Two-electron density-matrix bounds for GeH₃, (7e, 7o)

The model geometry is C3v, with these bond lengths in Å: each Ge–H 1.54. Angle: H1–Ge–H2 111°. H is the Coulomb Hamiltonian of 7 electrons in the 7 natural orbitals of a ²A′ CASSCF/def2-SVP solution, with 14 inner orbitals (10 a′, 4 a″) kept full. This finite model is defined by its integrals in double precision, and its lower bounds say nothing about the continuum.

Orbitals (Cs labels; main atomic weights):
1 (a′): σ(Ge–H); Ge 4s 54%, H 1s 43%
2 (a′): σ(Ge–H1); Ge 4p 42%, H1 1s 38%
3 (a″): σ(Ge–H2, Ge–H3); H2/H3 1s 57%, Ge 4p 42%
4 (a′): on Ge; Ge 4p 81%, Ge 4s 14%
5 (a′): σ*(Ge–H); H 1s 48%, Ge 4s 32%
6 (a′): σ*(Ge–H1); Ge 4p 56%, H1 1s 28%
7 (a″): σ*(Ge–H2, Ge–H3); Ge 4p 56%, H2/H3 1s 41%

The determinant Φ with occupations |2221000⟩ and unpaired spins up lies at −2076.8015 hartree. E is H's lowest doublet eigenvalue, in millihartree (mEh) from there, and −E will be called the correlation energy. How closely does each positivity condition bound E, and what does it forbid?

Energy bounds are rounded outwards (lower ones down, upper ones up). The gaps and percentages that follow come from the printed numbers, and are rounded down where marked ≥.

⟨H⟩ is linear in the one- and two-electron density matrices (the moments), so its minimum under conditions that every state obeys is a lower bound, here certified in interval arithmetic. The minimizing moments are called the optimum. With annihilators a, occupations n = a†a and their total N, ⟨B†B⟩ ≥ 0 for any linear combination B of monomials aa (D), a†a† (Q) or a†a (G). For aaa (T1) or a†aa (T2), the three-electron terms cancel in ⟨B†B + BB†⟩ ≥ 0. With S_z = S = 1/2, the sum rules are ⟨X(N↑ − 4)⟩ = ⟨X(N↓ − 3)⟩ = ⟨XS₊⟩ = 0 for X = 1 or a†a. They fix 6 ↑↑, 12 ↑↓ and 3 ↓↓ electron pairs, and 3, 12 and 6 hole pairs. The 923 distinct moments fill blocks of these sizes.
operators | A′ | A″
D, Q, ΔS_z = 0 | 29 | 20
D, Q, ΔS_z = ±1 | 11 | 10
G, ΔS_z = 0 | 58 | 40
G, ΔS_z = ±1 | 29 | 20
T1, ΔS_z = ±1/2 | 75 | 72
T1, ΔS_z = ±3/2 | 15 | 20
T2, ΔS_z = ±1/2 | 260 | 230
T2, ΔS_z = ±3/2 | 75 | 72

H couples Φ by V = 77 mEh to a function with occupations |1121110⟩ that lies Δ = 1671 above it, so those two alone reach about Δ/2 − √(V² + Δ²/4) = −3.5. Full CI (404 ²A′ functions) gives a state Ψ with the leading weights |2221000⟩ 0.963, |1121110⟩ 0.0036, |1211101⟩ 0.0036, |2021020⟩ 0.0032, |2201002⟩ 0.0032, |2111101⟩ 0.0030 and occupations 1.985, 1.971, 1.971, 1.001, 0.031, 0.020, 0.020. Ψ proves E ≤ −45.9413 and is numerically exact, so a lower bound's gap to that is its own slack. Among cheaper upper bounds, CISD (89 functions) gives −44.71, CISDT (239 functions) gives −45.04 and CISDTQ (361 functions) gives −45.9332, with excitations counted by orbital occupations.

In the ladder, Pauli caps each spin orbital at one electron. An eigenvalue is the least value of a condition's mean square over B with coefficients of norm 1, and the last column has those below −10⁻⁵ of the next two conditions, at each optimum.
conditions | E ≥ | gap | gap over −E | seconds | eigenvalues
D | −1984 | 1938.0587 | 4219% | 0.5 | Q −1.5, G −4.0
D+Pauli | −1343 | 1297.0587 | 2823% | 0.4 | Q −0.98, G −2.3
DQ | −86.3 | 40.3587 | 88% | 1 | G −0.086, T1 −0.048
DG | −55.26 | 9.3187 | 20% | 1 | Q −0.014, T1 −0.016
DQG | −52.67 | 6.7287 | 15% | 1 | T1 −0.0067, T2 −0.010
DQG+T1 | −46.961 | 1.0197 | 2.2% | 2.0 | T2 −0.00099
DQG+T2 | −45.9847 | 0.0434 | 0.094% | 13 | T1 −0.00001
DQG+T1+T2 | −45.9843 | 0.0430 | 0.094% | 12 | –

D alone lets orbital 1 [σ(Ge–H)] hold 3.33 electrons, and Pauli closes 33% of the D gap.

The D+Pauli optimum violates Q, for example on orbitals 1 [σ(Ge–H)] and 4 [on Ge]. Take B₁ = a†₁↑a†₁↓ and B₂ = a†₁↓a†₄↑.
rounded mean of | Ψ | D+Pauli
B₁†B₁ = (1−n₁↑)(1−n₁↓) = 1 − n₁↑ − n₁↓ + n₁↑n₁↓ | 0.002 | 0.086
B₂†B₂ = (1−n₁↓)(1−n₄↑) = 1 − n₁↓ − n₄↑ + n₁↓n₄↑ | 0.001 | −0.082
B₁†B₂ = (1 − n₁↓)a†₄↑a₁↑ | −0.001 | −0.691
The last column's −0.082 for B₂ is already impossible, and the cross term makes it worse. For B = B₁ + B₂, ⟨B†B⟩ = 0.086 − 0.082 − 2×0.691 = −1.378, against 0.001 in Ψ. In all, Q closes 97% of the D+Pauli gap. Imposing this 2×2 block alone gives E ≥ −1334, or 0.7% of the gain from Q. All of Q on these 2 orbitals gives E ≥ −1331, or 1.0% of that gain.

The DQ optimum violates G, for example on orbitals 5 [σ*(Ge–H)] and 6 [σ*(Ge–H1)]. Take B₁ = a†₆↑a₅↓ and B₂ = a†₅↑a₆↓.
rounded mean of | Ψ | DQ
B₁†B₁ = n₅↓(1−n₆↑) = n₅↓ − n₅↓n₆↑ | 0.011 | 0.000
B₂†B₂ = (1−n₅↑)n₆↓ = n₆↓ − n₅↑n₆↓ | 0.006 | −0.002
B₁†B₂ = a†₅↓a₆↑a†₅↑a₆↓ = −a†₅↑a†₅↓a₆↓a₆↑ | −0.005 | −0.010
The last column's −0.002 for B₂ is already impossible, and the cross term makes it worse. For B = B₁ + B₂, ⟨B†B⟩ = 0.000 − 0.002 − 2×0.010 = −0.022, against 0.007 in Ψ. In all, G closes 83% of the DQ gap. Imposing this 2×2 block alone gives E ≥ −85.8, or 1.5% of the gain from G. All of G on these 2 orbitals gives E ≥ −83.6, or 8.0% of that gain.

The DG optimum violates Q, for example on orbitals 1 [σ(Ge–H)], 2 [σ(Ge–H1)], 3 [σ(Ge–H2, Ge–H3)], 5 [σ*(Ge–H)], 6 [σ*(Ge–H1)] and 7 [σ*(Ge–H2, Ge–H3)]. Take B₁ = a†₂↑a†₆↑, B₂ = a†₃↑a†₇↑ and B₃ = a†₁↑a†₅↑.
rounded mean of | Ψ | DG
B₁†B₁ = (1−n₂↑)(1−n₆↑) = 1 − n₂↑ − n₆↑ + n₂↑n₆↑ | 0.0075 | 0.0042
B₂†B₂ = (1−n₃↑)(1−n₇↑) = 1 − n₃↑ − n₇↑ + n₃↑n₇↑ | 0.0075 | 0.0042
B₃†B₃ = (1−n₁↑)(1−n₅↑) = 1 − n₁↑ − n₅↑ + n₁↑n₅↑ | 0.0034 | 0.0014
B₁†B₂ = a₆↑a₂↑a†₃↑a†₇↑ = a†₃↑a†₇↑a₆↑a₂↑ | −0.0019 | −0.0018
B₁†B₃ = a₆↑a₂↑a†₁↑a†₅↑ = a†₁↑a†₅↑a₆↑a₂↑ | 0.0030 | 0.0026
B₂†B₃ = a₇↑a₃↑a†₁↑a†₅↑ = a†₁↑a†₅↑a₇↑a₃↑ | 0.0030 | 0.0026
For B = B₁ + B₂ − B₃, the last column gives ⟨B†B⟩ = 0.0042 + 0.0042 + 0.0014 − 2×0.0018 − 2×0.0026 − 2×0.0026 = −0.0042, against 0.0026 in Ψ. In all, Q closes 28% of the DG gap. Imposing this 3×3 block alone gives E ≥ −55.17, or 3.5% of the gain from Q. All of Q on these 6 orbitals gives E ≥ −54.24, or 39% of that gain.

The DQG optimum violates T1, for example on orbitals 1 [σ(Ge–H)], 4 [on Ge] and 6 [σ*(Ge–H1)]. Take B₁ = a₆↓a₄↓a₁↑ and B₂ = a₆↓a₄↓a₄↑ (braces are anticommutators).
rounded mean of | Ψ | DQG
{B₁†, B₁} = n₁↑n₄↓n₆↓ + (1−n₁↑)(1−n₄↓)(1−n₆↓) = 1 − n₁↑ − n₄↓ − n₆↓ + n₁↑n₄↓ + n₁↑n₆↓ + n₄↓n₆↓ | 0.0047 | 0.0028
{B₂†, B₂} = n₄↑n₄↓n₆↓ + (1−n₄↑)(1−n₄↓)(1−n₆↓) | 0.0022 | 0.0019
{B₁†, B₂} = [n₄↓n₆↓ − (1−n₄↓)(1−n₆↓)]a†₁↑a₄↑ = −(1 − n₄↓ − n₆↓)a†₁↑a₄↑ | 0.0027 | 0.0036
In the last column the cross term's size exceeds the Cauchy–Schwarz limit √(0.0028×0.0019) = 0.0023. For B = B₁ − B₂, ⟨B†B + BB†⟩ = 0.0028 + 0.0019 − 2×0.0036 = −0.0025, against 0.0015 in Ψ. In all, T1 closes 85% of the DQG gap. Imposing this 2×2 block alone gains next to nothing. All of T1 on these 3 orbitals gains next to nothing.

The DQG optimum violates T2, for example on orbitals 1 [σ(Ge–H)], 2 [σ(Ge–H1)], 3 [σ(Ge–H2, Ge–H3)] and 4 [on Ge]. Take B₁ = a†₁↑a₃↓a₂↓ and B₂ = a†₄↑a₃↓a₂↓.
rounded mean of | Ψ | DQG
{B₁†, B₁} = (1−n₁↑)n₂↓n₃↓ + n₁↑(1−n₂↓)(1−n₃↓) = n₁↑ − n₁↑n₂↓ − n₁↑n₃↓ + n₂↓n₃↓ | 0.0024 | 0.0022
{B₂†, B₂} = n₂↓n₃↓(1−n₄↑) + (1−n₂↓)(1−n₃↓)n₄↑ | 0.0011 | 0.0015
{B₁†, B₂} = −[n₂↓n₃↓ − (1−n₂↓)(1−n₃↓)]a†₄↑a₁↑ = (1 − n₂↓ − n₃↓)a†₄↑a₁↑ | 0.0007 | 0.0025
In the last column the cross term's size exceeds the Cauchy–Schwarz limit √(0.0022×0.0015) = 0.0018. For B = B₁ − B₂, ⟨B†B + BB†⟩ = 0.0022 + 0.0015 − 2×0.0025 = −0.0013, against 0.0021 in Ψ. In all, T2 closes 99.4% of the DQG gap. Imposing this 2×2 block alone gains next to nothing. All of T2 on these 4 orbitals gives E ≥ −52.63, or 0.6% of the gain from T2.

T2 closes 96% of the DQG+T1 gap. Its eigenvalue −0.00099 at that optimum belongs to B = 0.35 a†₁↓a₂↓a₂↑ + 0.35 a†₁↓a₃↓a₃↑ + 0.20 a†₆↑a₅↑a₂↑ + 0.20 a†₇↑a₅↑a₃↑ + 0.20 a†₅↓a₆↓a₂↑ + …

The optima's moments, here and above, are uncertified. In this selection, n with no arrow counts both spins, and S is an orbital's spin.
rounded mean of | Ψ | DQG+T1+T2 | DQG+T1 | DQG | DQ
n₁ | 1.985 | 1.985 | 1.985 | 1.979 | 1.966
n₂, n₃ | 1.971 | 1.971 | 1.970 | 1.969 | 1.958
n₄ | 1.001 | 1.001 | 1.002 | 1.003 | 1.008
n₅ | 0.031 | 0.031 | 0.031 | 0.032 | 0.040
n₆, n₇ | 0.020 | 0.020 | 0.021 | 0.025 | 0.035
a†₆↑a†₆↓a₂↓a₂↑ | −0.057 | −0.057 | −0.058 | −0.065 | −0.108
a†₅↑a†₅↓a₂↓a₂↑ | −0.051 | −0.051 | −0.051 | −0.058 | −0.070
a†₅↑a†₅↓a₁↓a₁↑ | −0.035 | −0.035 | −0.036 | −0.035 | −0.065
S₅·S₆ | −0.005 | −0.005 | −0.005 | −0.004 | −0.004

So −45.9843 ≤ E ≤ −45.9413. CISD provably holds at least 44.71/52.67 ≥ 84.8% of the correlation energy by DQG, and 44.71/45.9843 ≥ 97.2% by DQG+T1+T2.